The Hartree–Fock weight in triplet CH₂CHCHC(CH₂)CH₂, from energy moments

C₆H₈ is the planar all-trans zigzag CH₂–CH–CH–C(CH₂)–CH₂, numbered 1 to 5 in that order, with C6 on C4. Its chain bonds lie in the yz plane at ±30° to +y, with the even atoms towards +z, and all its angles are 120°. It has C1–C2 = 1.37, C2–C3 = 1.42, C3–C4 = 1.46, C4–C5 = 1.41, C4–C6 = 1.42 and C–H = 1.09 Å. Ĥ is the Coulomb Hamiltonian of 6 π electrons (38 more are frozen) in 6 orbitals: π₁² π₂² π₃¹ π₄¹ of Hartree–Fock (ROHF) in cc-pVDZ, and the 2 virtual π combinations closest to the STO-3G space. Its rounded integrals define a finite-basis problem, not the continuum one. Energies are in mEh, with totals counted from E(ROHF) = −231.766 Eh. The spin-averaged Fock levels are π₁ −459 (32% on C4), π₂ −372 (34% on C1), π₃ −104 (62% on C6), π₄ −99 (56% on C3), π₅ 288 and π₆ 409 (34% on C4). Percentages are uncertified weights of orbitals on atoms and, below, of vectors in excitations i → a of the ROHF determinant (only the largest are listed).

ψ is the lowest of 189 ³A′ states (in Cs), with energy E₀. Bound w = |⟨Φ|ψ⟩|², for the ROHF determinant Φ, from its Lanczos coefficients a_k (diagonal) and b_k, which encode its energy moments, and a sharp floor under the second level. Bounds are rounded outwards. Widths are taken from the printed bounds; other table entries, intermediate steps and diagnostics use unrounded values.

As exceptions, (V/D)², the share of the variance and the share of the slack come from the printed numbers.

The second ³A′ level (50% π₂ → π₄), rounded down, is β = 80. A verified Cholesky factorization of Ĥ − β plus a rank-one term proves that only ψ lies below it (this step needs the whole matrix, and is not timed below). So w is Φ's whole weight below 80. These are the heaviest excitations in ψ, each with the norm V and mean energy D of its part of ĤΦ, and the first-order weight (V/D)² (all uncertified):
excitation | coupling V | energy D | (V/D)² | weight in ψ
π₂ → π₅ | 64 | 411 | 0.024 | 0.035
π₁ → π₆ | 95 | 650 | 0.021 | 0.027
π₂² → π₅² | 76 | 846 | 0.0081 | 0.011
π₁ π₂ → π₅ π₆ | 80 | 1206 | 0.0044 | 0.011
π₁ → π₅ | 38 | 531 | 0.0051 | 0.0043

Their V² make up 67% of the variance, b₁² = 200.30². With a₁ = 0, Cantelli's inequality gives w ≥ 80²/(80² + 200.30²) ≈ 0.137. Next, a₂ = 642.69, so the Ritz values are 321.345 ∓ √(321.345² + 200.30²) = −57.31 and 700.00. As E₀ is below the first, averaging (Ĥ − 700.00)² in Φ gives w ≤ (200.30² + 700.00²)/757.31² ≈ 0.925 (Gauss). For the other side, the pivots of the Lanczos matrix minus β start from d₁ = −80, with d₂ = 642.69 − 80 + 200.30²/80 = 1064.2. Closing the chain with a* = β + b₂²/d₂ = 80 + 296.97²/1064.2 = 162.9 makes β an eigenvalue, with the levels −99.1, 80 and 824.6 (Gauss–Radau) and the lowest eigenvector (1, −0.4945, 0.5607). No spectrum with these moments has less weight below β (Chebyshev–Markov–Stieltjes), so w ≥ 1/(1 + 0.4945² + 0.5607²) ≈ 0.641.

Repeating this for 9 steps (0.5 ms to find a_k and b_k), the lowest levels also enclose E₀ (Lehmann, Ritz). The last column uses the uncertified w = 0.8842:
k | a_k | b_k | d_k | a* | E₀ ≥ | E₀ ≤ | w ≥ | w ≤ | width/(1 − w)
1 | 0 | 200 | −80 | −421 | −501.5 | 0 | 0.137 | 1 | 7.5
2 | 643 | 297 | 1064 | 163 | −99.1 | −57.3 | 0.641 | 0.925 | 2.5
3 | 1004 | 391 | 841 | 262 | −70.5 | −64.2 | 0.838 | 0.901 | 0.54
4 | 1062 | 518 | 800 | 415 | −66.9 | −65.3 | 0.875 | 0.894 | 0.16
5 | 1011 | 596 | 596 | 677 | −66.35 | −65.76 | 0.8824 | 0.8909 | 0.073
6 | 965 | 426 | 288 | 710 | −66.26 | −66.06 | 0.8837 | 0.8873 | 0.031
7 | 937 | 391 | 227 | 753 | −66.239 | −66.191 | 0.8840 | 0.8851 | 0.0095
8 | 1216 | 489 | 463 | 595 | −66.233 | −66.218 | 0.88414 | 0.88449 | 0.0030
9 | 1009 | 438 | 413 | 544 | −66.2296 | −66.2253 | 0.88420 | 0.88432 | 0.0010

At k = 3, 73% of the slack is in the lower bound, whose spectrum puts 0.079 at 80. The true second level has 0.012, and the heaviest excited levels have 0.012 at 80 (50% π₂ → π₄), 0.022 at 424 (40% π₂ → π₅) and 0.025 at 487 (20% π₁ → π₅), uncertified. Lowering β to 7 or −37 would leave w ≥ 0.718 or 0.342. Knowing E₀ = −66.23 would give Eckart's w ≥ 80/146.23 ≈ 0.547, and Gordon's w ≤ 1/(1 + (66.23/200.30)²) ≈ 0.902, and then [0.848, 0.891] at k = 2, [0.8795, 0.8877] at k = 3 and [0.8834, 0.8857] at k = 4.

Varying C2–C3, with new orbitals each time:
C2–C3 | b₁ | a₂ | b₂ | β | w ≥ (Cantelli) | w at k = 2 | w later | heaviest excitation
1.20 Å | 196 | 729 | 356 | 86 | 0.161 | [0.632, 0.941] | [0.8768, 0.8787] at k = 7 | 4.8% π₂ → π₅
1.42 Å | 200 | 643 | 297 | 80 | 0.137 | [0.641, 0.925] | [0.8837, 0.8873] at k = 6 | 3.5% π₂ → π₅
1.60 Å | 201 | 637 | 268 | 94 | 0.179 | [0.705, 0.923] | [0.8954, 0.8990] at k = 5 | 3.4% π₁ → π₆
1.70 Å | 201 | 633 | 260 | 103 | 0.207 | [0.728, 0.922] | [0.8987, 0.9008] at k = 5 | 3.8% π₁ → π₆

So w rises at each step up to 1.60 Å.